A lower bound from overlapping impurity models for a C₁₂H₁₂ anion with one pentagon in the Hubbard model

The neutral parent is C₁₂H₁₂, with the SMILES C=CC(C=C)=CC1=CC=CC1=C. Its 12 carbons, numbered in that order, have one π orbital each, and the 12 bonds are 1–2–3–4–5, 6–7–…–12, 3–6 and 7–11. The Hamiltonian is H = −t Σ hᵢⱼ + U Σ nᵢ↑nᵢ↓, where hᵢⱼ = Σσ (c†ᵢσ cⱼσ + h.c.) hops along a bond. Here t = 1 and U = 2, so energies are in units of t.

We bound E₀, the lowest energy of this finite lattice model with 13 π electrons, by writing H as small impurity models plus free electrons.

Bounds are rounded outwards (lower ones down, upper ones up). Gaps and their percentages come from the printed numbers.

The Hückel levels are −2.282, −1.896, −1 (three times), −0.287, 0.188, 0.666, 1, 1.643, 1.810 and 2.159, so 13 free electrons leave an open shell, with one in the orbital at 0.188. The best determinant found gives −7.892 and a Lanczos vector of spin 1/2 over 731,808 determinants gives E₀ ≤ −8.674. The difference, 0.782, serves as the correlation energy.

Let P be the spin-summed density matrix of free electrons at a temperature τ. For τ = 0.5, the best of seven tried for single atoms, the chemical potential is 0.19 and the occupations, each rounded from its full value, are 1.99, 1.97, 1.83 (×3), 1.44, 1.00, 0.56, 0.33, 0.10, 0.08 and 0.04. In P, atom i is tied to just one other orbital, its bath fᵢ ∝ Σ Pᵢⱼcⱼ over j ≠ i. Since 2n↑n↓ = (n − 1)² + (n − 1), we take from H, for each atom, the two-orbital piece (nᵢ − 1)² − vΣσ(c†ᵢσfᵢσ + h.c.) + a(nᵢ − 1) + b(Σσ f†ᵢσfᵢσ − 1), with fᵢ normalized. What remains has no interaction, and the lowest energies of all the parts add up to a lower bound, although the fᵢ overlap. A piece's lowest energy is taken over all electron numbers. Below, fᵢ is row i of 100P, rounded and without its smallest entries, for the first of the equivalent atoms; v, a and b are tuned; and the slack is the piece's mean in the symmetry-averaged trial state less its bound.

atoms | fᵢ ∝ | v | a | b | energy ≥ | slack
1, 5 | 66c₂ − 10c₆ − 9c₄ − 4c₃ | 0.37 | −0.46 | −0.25 | −0.4002 | 0.048
2, 4 | 66c₁ + 48c₃ − 9c₅ − 6c₇ − 3c₆ | 0.65 | −0.23 | −0.1 | −0.8958 | 0.052
3 | 51c₆ + 48c₂ + 48c₄ − 7c₈ − 6c₁₁ − 4c₁ − 4c₅ − 3c₇ | 0.52 | −0.45 | −0.23 | −0.6623 | 0.101
6 | 51c₃ + 51c₇ − 10c₁ − 10c₅ − 9c₁₂ − 7c₉ − 5c₁₀ − 3c₂ − 3c₄ | 0.39 | −0.43 | −0.11 | −0.4434 | 0.099
7 | 51c₆ + 51c₈ + 43c₁₁ − 10c₁₀ − 9c₉ − 6c₂ − 6c₄ − 3c₃ | 0.61 | −0.52 | −0.21 | −0.8350 | 0.082
8 | 57c₉ + 51c₇ − 11c₁₀ − 10c₁₁ − 7c₃ − 6c₁₂ | 0.42 | −0.48 | −0.15 | −0.4959 | 0.092
9 | 57c₈ + 57c₁₀ − 9c₇ − 9c₁₁ − 8c₁₂ − 7c₆ | 0.54 | −0.35 | −0.07 | −0.7037 | 0.070
10 | 57c₉ + 49c₁₁ − 11c₈ − 10c₇ − 5c₆ − 3c₁₂ | 0.38 | −0.4 | −0.08 | −0.4264 | 0.109
11 | 58c₁₂ + 49c₁₀ + 43c₇ − 10c₈ − 9c₉ − 6c₃ | 0.76 | −0.21 | −0.01 | −1.1067 | 0.084
12 | 58c₁₁ − 9c₆ − 8c₉ − 6c₈ − 3c₁₀ | 0.29 | −0.51 | −0.18 | −0.2881 | 0.110

The 12 pieces add up to at least −7.5535. H's one-body matrix less theirs has eigenvalues e = −0.560, −0.110, 0.445, 0.479, 0.537, 0.539, 0.544, 0.545, 0.556, 0.974, 1.039 and 1.481, and the remainder is Σ e(n − 1) over those orbitals, plus (U/2)(13 − 12) = 1. With 13 electrons Σ e(n − 1) is at least −3.265, so E₀ ≥ 1 − 3.265 − 7.5535 = −9.8185. The 12 pieces' slacks add up to 0.947, which is 83% of the 1.1445 between this and the upper bound.

With P unrounded, τ sets how far the baths reach. A piece can also be a bond with its baths (orthogonalized to it and each other), any one-body terms and tuned shares of U. Each bound is found and verified in about 0.2 s for atoms and 0.9 s for bonds, and gaps are shares of the correlation energy.

τ | neighbours' share of Σ Pᵢⱼ², i ≠ j | E₀ ≥ from 12 atoms | gap | E₀ ≥ from 12 bonds | gap
0.1 | 88% | −10.028 | 173% | −9.272 | 76%
0.2 | 90% | −9.946 | 163% | −9.209 | 68%
0.3 | 93% | −9.857 | 151% | −9.152 | 61%
0.5 | 96% | −9.793 | 143% | −9.096 | 54%
0.7 | 98% | −9.850 | 150% | −9.084 | 52%
1 | 99% | −9.950 | 163% | −9.104 | 55%
2 | 99.9% | −10.075 | 179% | −9.172 | 64%

At τ = 0.7, the 15 connected triples with their baths (up to six orbitals, 42 s) give E₀ ≥ −8.890, a gap of 28%. Without baths, the bounds and gaps are −12.744 (520%) for atoms, −11.167 (319%) for bonds, −9.993 (169%) for triples and −9.418 (95%) for connected sets of four. At best, −8.890 ≤ E₀ ≤ −8.674. At other U, the best of those temperatures give:

U | best determinant | E₀ ≤ | τ | E₀ ≥ from atoms | gap | τ | E₀ ≥ from bonds | gap
0.5 | −13.006 | −13.059 | 0.1 | −13.340 | 530% | 0.2 | −13.147 | 166%
1 | −11.280 | −11.489 | 0.3 | −12.057 | 272% | 0.3 | −11.697 | 100%
4 | −2.510 | −4.146 | 1 | −6.046 | 116% | 1 | −4.848 | 43%
8 | 3.996 | 2.309 | 2 | −0.338 | 157% | 2 | 1.176 | 67%